Testing the harmonic approximation for a particle on the 3-sphere

(a) A particle on the unit 3-sphere has H = −∇² + V with V = −6 cos θ − cos²θ (ħ²/2m = 1), where θ is the angle from a pole. E₀ is its lowest energy. Let C be the estimate of E₀ from the harmonic approximation at the minimum of V. Prove or refute the claim E₀ ≥ C.
(b) As in (a), with V = −6 cos θ − 2 cos²θ.
(c) As in (a), with V = −6 cos θ − 4 cos²θ.

Bounds are rounded outwards (lower ones down, upper ones up), and in the proof C is rounded towards E₀. Gaps and percentages come from the rounded numbers as printed.

(a) The ground state has no node, so work among functions of θ alone. Here ∇²ψ = ψ″ + 2ψ′ cot θ, with weight sin²θ. With c = cos θ ∈ [−1, 1], V = −c² − 6c.

V is least at θ = 0, where V ≈ −7 + 4θ², a 3-dimensional oscillator. So C = −7 + 3·2 = −1.

Take ψ = 1 + c, so that ψ′ = −sin θ. Averaging over the normalized measure, ⟨cⁿ⁺²⟩/⟨cⁿ⟩ = (n + 1)/(n + 4) and odd moments vanish, so ⟨c²⟩ = 1/4 and ⟨c⁴⟩ = 1/8. Then
  norm = ⟨c² + 2c + 1⟩ = 1/4 + 1 = 5/4
  kinetic = ⟨−c² + 1⟩ = −1/4 + 1 = 3/4
  potential = ⟨−c⁴ − 8c³ − 13c² − 6c⟩ = −1/8 − 13/4 = −27/8
and E₀ ≤ (3/4 − 27/8)/(5/4) = −21/10 = −2.1. That is less than C, so the claim is false.

A valid lower bound. For real W(θ), integrating ‖ψ′ + Wψ‖² by parts gives H = A†A + U, with A = d/dθ + W and U = V + div W − W², where div W = W′ + 2W cot θ. As A†A ≥ 0, E₀ ≥ inf U, and a number lies under U if the difference can be written with no negative term. With W = a sin θ, U = (a² − 1)c² + (3a − 6)c − a², and inf U is largest near a = 1.49. For W = (3/2) sin θ,
  div W = 9c/2 and W² = 9/4 − 9c²/4
  U = 5c²/4 − 3c/2 − 9/4
  U + 27/10 = 5c²/4 − 3c/2 + 9/20 = (5/4)(c − 3/5)² ≥ 0
so E₀ ≥ −27/10 = −2.7.

So −2.70 ≤ E₀ ≤ −2.10, a gap of 14% of the zero-point energy (4.43). Numerically (uncertified) E₀ ≈ −2.573. On the same scale the lower bound misses it by 2.9%, and the upper by 11%. C = −1 lies above the numerical E₀ by 36% of that scale.

(b) With c = cos θ ∈ [−1, 1], V = −2c² − 6c.

V is least at θ = 0, where V ≈ −8 + 5θ², a 3-dimensional oscillator. So C = −8 + 3√5 > −1.30.

Take ψ = 1 + 4c/3, so that ψ′ = −(4/3) sin θ. Averaging over the normalized measure, ⟨cⁿ⁺²⟩/⟨cⁿ⟩ = (n + 1)/(n + 4) and odd moments vanish, so ⟨c²⟩ = 1/4 and ⟨c⁴⟩ = 1/8. Then
  norm = ⟨16c²/9 + 8c/3 + 1⟩ = 4/9 + 1 = 13/9
  kinetic = ⟨−16c²/9 + 16/9⟩ = −4/9 + 16/9 = 4/3
  potential = ⟨−32c⁴/9 − 16c³ − 18c² − 6c⟩ = −4/9 − 9/2 = −89/18
and E₀ ≤ (4/3 − 89/18)/(13/9) = −5/2 = −2.5. That is less than C, so the claim is false.

A valid lower bound. With W = a sin θ, U = (a² − 2)c² + (3a − 6)c − a², and inf U is largest near a = 1.67. For W = (5/3) sin θ,
  div W = 5c and W² = 25/9 − 25c²/9
  U = 7c²/9 − c − 25/9
  U + 31/10 = 7c²/9 − c + 29/90 = (7/9)(c − 9/14)² + 1/1260 ≥ 0
so E₀ ≥ −31/10 = −3.1.

So −3.10 ≤ E₀ ≤ −2.50, a gap of 12% of the zero-point energy (4.97). Numerically (uncertified) E₀ ≈ −3.027. On the same scale the lower bound misses it by 1.5%, and the upper by 11%. C ≈ −1.292 lies above the numerical E₀ by 35% of that scale.

(c) With c = cos θ ∈ [−1, 1], V = −4c² − 6c.

V is least at θ = 0, where V ≈ −10 + 7θ², a 3-dimensional oscillator. So C = −10 + 3√7 > −2.07.

Take ψ = 1 + 2c, so that ψ′ = −2 sin θ. Averaging over the normalized measure, ⟨cⁿ⁺²⟩/⟨cⁿ⟩ = (n + 1)/(n + 4) and odd moments vanish, so ⟨c²⟩ = 1/4 and ⟨c⁴⟩ = 1/8. Then
  norm = ⟨4c² + 4c + 1⟩ = 1 + 1 = 2
  kinetic = ⟨−4c² + 4⟩ = −1 + 4 = 3
  potential = ⟨−16c⁴ − 40c³ − 28c² − 6c⟩ = −2 − 7 = −9
and E₀ ≤ (3 − 9)/2 = −3. That is less than C, so the claim is false.

A valid lower bound. With W = a sin θ, U = (a² − 4)c² + (3a − 6)c − a², and inf U is largest near a = 2.00. For W = 2 sin θ,
  div W = 6c and W² = 4 − 4c²
  U = −4
so E₀ ≥ −4.

So −4.00 ≤ E₀ ≤ −3.00, a gap of 17% of the zero-point energy (6.00). Numerically (uncertified) E₀ ≈ −4.000. On the same scale the lower bound misses it by under 0.01%, and the upper by 17%. C ≈ −2.063 lies above the numerical E₀ by 32% of that scale.